A particle in a floor plan of twelve rectangles

· · A · ·
· · B · ·
C D E F G
H I J K ·
· · L · ·

The columns are 4, 3, 1, 1 and 2 wide, and the rows, from the top, 1, 1, 3, 4 and 3 high. Bound the lowest eigenvalue λ of the continuum −∇² in the lettered region, with ψ = 0 on its walls. Is the five-point finite-difference eigenvalue a bound here?

Bounds are rounded outwards (lower ones down, upper ones up). Gaps and percentages come from the printed bounds.

Enlarging the region lowers λ, so the enclosing 11×12 box gives λ ≥ π²(1/121 + 1/144) ≥ 0.1501. Rounding it into a disc of the same area 74 also lowers it (Faber–Krahn), so λ ≥ 2.4048²π/74 ≥ 0.2455. Along a wall-to-wall chord of length ℓ, the kinetic energy is at least π²/ℓ² per unit probability. Summed over the axis-parallel chords through a point, 1/ℓ² is 1/144 + 1/121 = 265/17424 in E; 1/144 + 1/81 = 25/1296 in J; 1/121 + 1/49 = 170/5929 in C, D and F; 1/81 + 1/49 = 130/3969 in H, I and K; 1/121 + 1/9 = 130/1089 in G; 1/144 + 1 = 145/144 in A, B and L. So λ ≥ 265π²/17424 ≥ 0.1501.

The inscribed 9×7 rectangle CDEFHIJK gives λ ≤ 130π²/3969 ≤ 0.3233. A better trial state mixes the normalized ground states of two rectangles, each extended by zero: u₁ on CDEFHIJK (9×7, level 0.3233) and u₂ on CDEFG (11×3, level 1.179). Where they overlap, (∫uᵢuⱼ, ∫∇uᵢ·∇uⱼ) is (0.468, 0.133) for u₁u₂. These are rounded to the safe side, and ψ = 50u₁ + u₂ has ∫ψ² ≥ 2547.8 and ∫|∇ψ|² ≤ 822.729, so λ ≤ 0.3230.

Hersch's method gives each shared edge its own number p, and adds p∫ψ² over that edge to the energy on one side and −p∫ψ² on the other, which changes nothing in total. Each rectangle then separates into intervals with these Robin coefficients at their ends (∞ at walls), and λ is at least the lowest rectangle's level. The table gives each interval's two coefficients and its ground state, with rounded constants and coordinates measured within the rectangle, and adds up the exact levels, each rounded down.

rectangle | x ends: ground state | y ends: ground state | level ≥
A | (∞, ∞): sin(πx) | (−3.103, ∞): sinh(3.09(1−y)) | 9.8696 − 9.5493 = 0.3203
B | (∞, ∞): sin(πx) | (−3.091, 3.103): sinh(3.09(1−y) + 3.1) | 9.8696 − 9.5542 = 0.3154
C | (∞, −0.077): sin(0.336x) | (−0.103, ∞): sin(0.448(3−y)) | 0.1132 + 0.2009 = 0.3141
D | (0.077, 0.284): cos(0.320x − 0.24) | (−0.089, ∞): sin(0.460(3−y)) | 0.1026 + 0.2114 = 0.3140
E | (−0.284, 0.546): sin(0.314(1−x) + 0.52) | (−0.013, 3.091): sin(0.465(3−y) + 0.15) | 0.0982 + 0.2158 = 0.3140
F | (−0.546, 0.937): sinh(0.327(1−x) + 0.36) | (0.257, ∞): sin(0.649(3−y)) | −0.1068 + 0.4215 = 0.3147
G | (−0.937, ∞): sinh(0.884(2−x)) | (∞, ∞): sin(πy/3) | −0.7814 + 1.0966 = 0.3152
H | (∞, −0.078): sin(0.336x) | (∞, 0.103): sin(0.449y) | 0.1126 + 0.2016 = 0.3142
I | (0.078, 0.361): cos(0.344x − 0.22) | (∞, 0.089): sin(0.442y) | 0.1184 + 0.1956 = 0.3140
J | (−0.361, 0.891): sin(0.420(1−x) + 0.44) | (3.091, 0.013): sin(0.372y + 0.12) | 0.1767 + 0.1380 = 0.3147
K | (−0.891, ∞): sin(0.566(1−x)) | (∞, −0.257): sinh(0.0727y) | 0.3199 − 0.0053 = 0.3146
L | (∞, ∞): sin(πx) | (∞, −3.091): sinh(3.09y) | 9.8696 − 9.5543 = 0.3153

Hence λ ≥ 0.3140, set by D, E and I. Subdividing tightens this. Each row below uses the optimal p on its grid for the lower bound, and Rayleigh–Ritz with piecewise biquadratic functions for the upper one. Graded parts grow as 1:3:5:… from both ends.

parts per side | numbers p | functions | lower | upper | gap/upper | time
1 | 14 | 29 | 0.3141 | 0.3203 | 1.9% | 10 ms
2 equal | 76 | 153 | 0.3151 | 0.3179 | 0.88% | 30 ms
4 equal | 344 | 689 | 0.3161 | 0.3175 | 0.44% | 40 ms
8 equal | 1456 | 2913 | 0.31669 | 0.31730 | 0.19% | 0.2 s
8 graded | 1456 | 2913 | 0.31697 | 0.31724 | 0.085% | 0.1 s
16 graded | 5984 | 11969 | 0.317144 | 0.317219 | 0.024% | 0.7 s

The certificate's 0.3140 closes 96% of the gap between Faber–Krahn's 0.2455 and the upper bound 0.317219.

On a box, the five-point Laplacian always underestimates λ. On this region it gives, in floating point:

spacing | inner points | eigenvalue | verdict
1/2 | 251 | 0.317459 | too high
1/3 | 598 | 0.317568 | too high
1/4 | 1093 | 0.317533 | too high
1/6 | 2527 | 0.317449 | too high
1/8 | 4553 | 0.317393 | too high
1/12 | 10381 | 0.317330 | too high

So it is not a lower bound here.